The curvature of the energy in N for hard-core bosons on a bow tie

The bonds ⟨ij⟩ are 1–2, 1–3, 2–3, 3–4, 3–5, 4–5. N bosons, at most one to a site, have H = Σ [V nᵢnⱼ − t(bᵢ†bⱼ + bⱼ†bᵢ)]. With E(N) the lowest eigenvalue, is G = E(N + 1) + E(N − 1) − 2E(N) positive?
  (a) N = 2; t = 2; V = −1
  (b) N = 2; t = 2; V = 3 on 1–2, 4–5 and 6 elsewhere
  (c) N = 2; t = 2; V = −1 on 1–2, 4–5 and 8 elsewhere

Bounds are rounded outwards (lower ones down, upper ones up). Percentages come from the rounded numbers as printed.

(a) Take N = 1. No off-diagonal element is positive, so by Perron–Frobenius some ground state is nonnegative and has every symmetry. Up to the site permutations (1 4 2 5) and (1 2), the amplitudes (with their weights) are ψ₁ on 10000 (4), ψ₂ on 00100 (1). The weight w counts the configurations that share an amplitude. H is symmetric for the squared norm Σ wψ², and ⟨H⟩ = Σ wψ(Hψ)/Σ wψ². On the amplitudes, H acts as
  (Hψ)₁ = −2ψ₁ − 2ψ₂
  (Hψ)₂ = −8ψ₁
For any positive ψ, the lowest level is a weighted average of the entry-by-entry ratios Hψ/ψ, as the overlap of ψ with that nonnegative ground state shows. So the least ratio is a lower bound (Barta), while ⟨H⟩ is an upper bound. ψ = (16, 25) gives Hψ = (−82, −128), with ratios −5.125, −5.12. The least gives E(1) ≥ −41/8 = −5.125, and ⟨H⟩ = (−5248 − 3200)/(1024 + 625) = −8448/1649 ≤ −5.1231.

Take N = 2. The amplitudes (with their weights) are ψ₁ on 11000 (2), ψ₂ on 10100 (4), ψ₃ on 10010 (4). Now
  (Hψ)₁ = −ψ₁ − 4ψ₂
  (Hψ)₂ = −2ψ₁ − 3ψ₂ − 4ψ₃
  (Hψ)₃ = −4ψ₂ − 4ψ₃
ψ = (23, 40, 39) gives Hψ = (−183, −322, −316), with ratios of about −7.96, −8.05, −8.10. The least gives E(2) ≥ −316/39 ≥ −8.1026, and ⟨H⟩ = (−8418 − 51520 − 49296)/(1058 + 6400 + 6084) ≤ −8.0663.

Take N = 3. The amplitudes (with their weights) are ψ₁ on 11100 (2), ψ₂ on 11010 (4), ψ₃ on 10110 (4). Now
  (Hψ)₁ = −3ψ₁ − 4ψ₂
  (Hψ)₂ = −2ψ₁ − 3ψ₂ − 4ψ₃
  (Hψ)₃ = −4ψ₂ − 6ψ₃
ψ = (11, 17, 21) gives Hψ = (−101, −157, −194), with ratios of about −9.18, −9.24, −9.24. The least gives E(3) ≥ −194/21 ≥ −9.2381, and ⟨H⟩ = (−2222 − 10676 − 16296)/(242 + 1156 + 1764) ≤ −9.2327.

Hence G ≥ −9.2381 − 5.125 − 2·(−8.0663) = 1.7695 and G ≤ −9.2327 − 5.1231 − 2·(−8.1026) = 1.8494, a range of 4.5% of the uncertified numerical value 1.777. So G > 0, and at any chemical potential μ strictly between −2.9413 and −1.1718, E − μN is lower at N = 2 than at 1 or 3.

(b) Take N = 1. Up to the site permutations (1 4 2 5) and (1 2), the amplitudes (with their weights) are ψ₁ on 10000 (4), ψ₂ on 00100 (1). Now
  (Hψ)₁ = −2ψ₁ − 2ψ₂
  (Hψ)₂ = −8ψ₁
ψ = (16, 25) gives Hψ = (−82, −128), with ratios −5.125, −5.12. The least gives E(1) ≥ −41/8 = −5.125, and ⟨H⟩ = (−5248 − 3200)/(1024 + 625) = −8448/1649 ≤ −5.1231.

Take N = 2. The amplitudes (with their weights) are ψ₁ on 11000 (2), ψ₂ on 10100 (4), ψ₃ on 10010 (4). Now
  (Hψ)₁ = 3ψ₁ − 4ψ₂
  (Hψ)₂ = −2ψ₁ + 4ψ₂ − 4ψ₃
  (Hψ)₃ = −4ψ₂ − 4ψ₃
ψ = (5, 10, 22) gives Hψ = (−25, −58, −128), with ratios of about −5, −5.8, −5.82. The least gives E(2) ≥ −64/11 ≥ −5.8182, and ⟨H⟩ = (−250 − 2320 − 11264)/(50 + 400 + 1936) = −6917/1193 ≤ −5.7979.

Take N = 3. The amplitudes (with their weights) are ψ₁ on 11100 (2), ψ₂ on 11010 (4), ψ₃ on 10110 (4). Now
  (Hψ)₁ = 15ψ₁ − 4ψ₂
  (Hψ)₂ = −2ψ₁ + ψ₂ − 4ψ₃
  (Hψ)₃ = −4ψ₂ + 8ψ₃
ψ = (4, 16, 7) gives Hψ = (−4, −20, −8), with ratios of about −1, −1.25, −1.14. The least gives E(3) ≥ −5/4 = −1.25, and ⟨H⟩ = (−32 − 1280 − 224)/(32 + 1024 + 196) = −384/313 ≤ −1.2268.

Hence G ≥ −1.25 − 5.125 − 2·(−5.7979) = 5.2208 and G ≤ −1.2268 − 5.1231 − 2·(−5.8182) = 5.2865, a range of 1.3% of the numerical value 5.249. So G > 0, and at any chemical potential μ strictly between −0.6729 and 4.5479, E − μN is lower at N = 2 than at 1 or 3.

(c) Take N = 1. Up to the site permutations (1 4 2 5) and (1 2), the amplitudes (with their weights) are ψ₁ on 10000 (4), ψ₂ on 00100 (1). Now
  (Hψ)₁ = −2ψ₁ − 2ψ₂
  (Hψ)₂ = −8ψ₁
ψ = (16, 25) gives Hψ = (−82, −128), with ratios −5.125, −5.12. The least gives E(1) ≥ −41/8 = −5.125, and ⟨H⟩ = (−5248 − 3200)/(1024 + 625) = −8448/1649 ≤ −5.1231.

Take N = 2. The amplitudes (with their weights) are ψ₁ on 11000 (2), ψ₂ on 10100 (4), ψ₃ on 10010 (4). Now
  (Hψ)₁ = −ψ₁ − 4ψ₂
  (Hψ)₂ = −2ψ₁ + 6ψ₂ − 4ψ₃
  (Hψ)₃ = −4ψ₂ − 4ψ₃
ψ = (13, 15, 37) gives Hψ = (−73, −84, −208), with ratios of about −5.62, −5.6, −5.62. The least gives E(2) ≥ −208/37 ≥ −5.6217, and ⟨H⟩ = (−1898 − 5040 − 30784)/(338 + 900 + 5476) = −6287/1119 ≤ −5.6184.

Take N = 3. The amplitudes (with their weights) are ψ₁ on 11100 (2), ψ₂ on 11010 (4), ψ₃ on 10110 (4). Now
  (Hψ)₁ = 15ψ₁ − 4ψ₂
  (Hψ)₂ = −2ψ₁ − 3ψ₂ − 4ψ₃
  (Hψ)₃ = −4ψ₂ + 12ψ₃
ψ = (5, 24, 6) gives Hψ = (−21, −106, −24), with ratios of about −4.2, −4.42, −4. The least gives E(3) ≥ −53/12 ≥ −4.4167, and ⟨H⟩ = (−210 − 10176 − 576)/(50 + 2304 + 144) = −5481/1249 ≤ −4.3883.

Hence G ≥ −4.4167 − 5.125 − 2·(−5.6184) = 1.6951 and G ≤ −4.3883 − 5.1231 − 2·(−5.6217) = 1.732, a range of 2.1% of the numerical value 1.725. So G > 0, and at any chemical potential μ strictly between −0.4934 and 1.2017, E − μN is lower at N = 2 than at 1 or 3.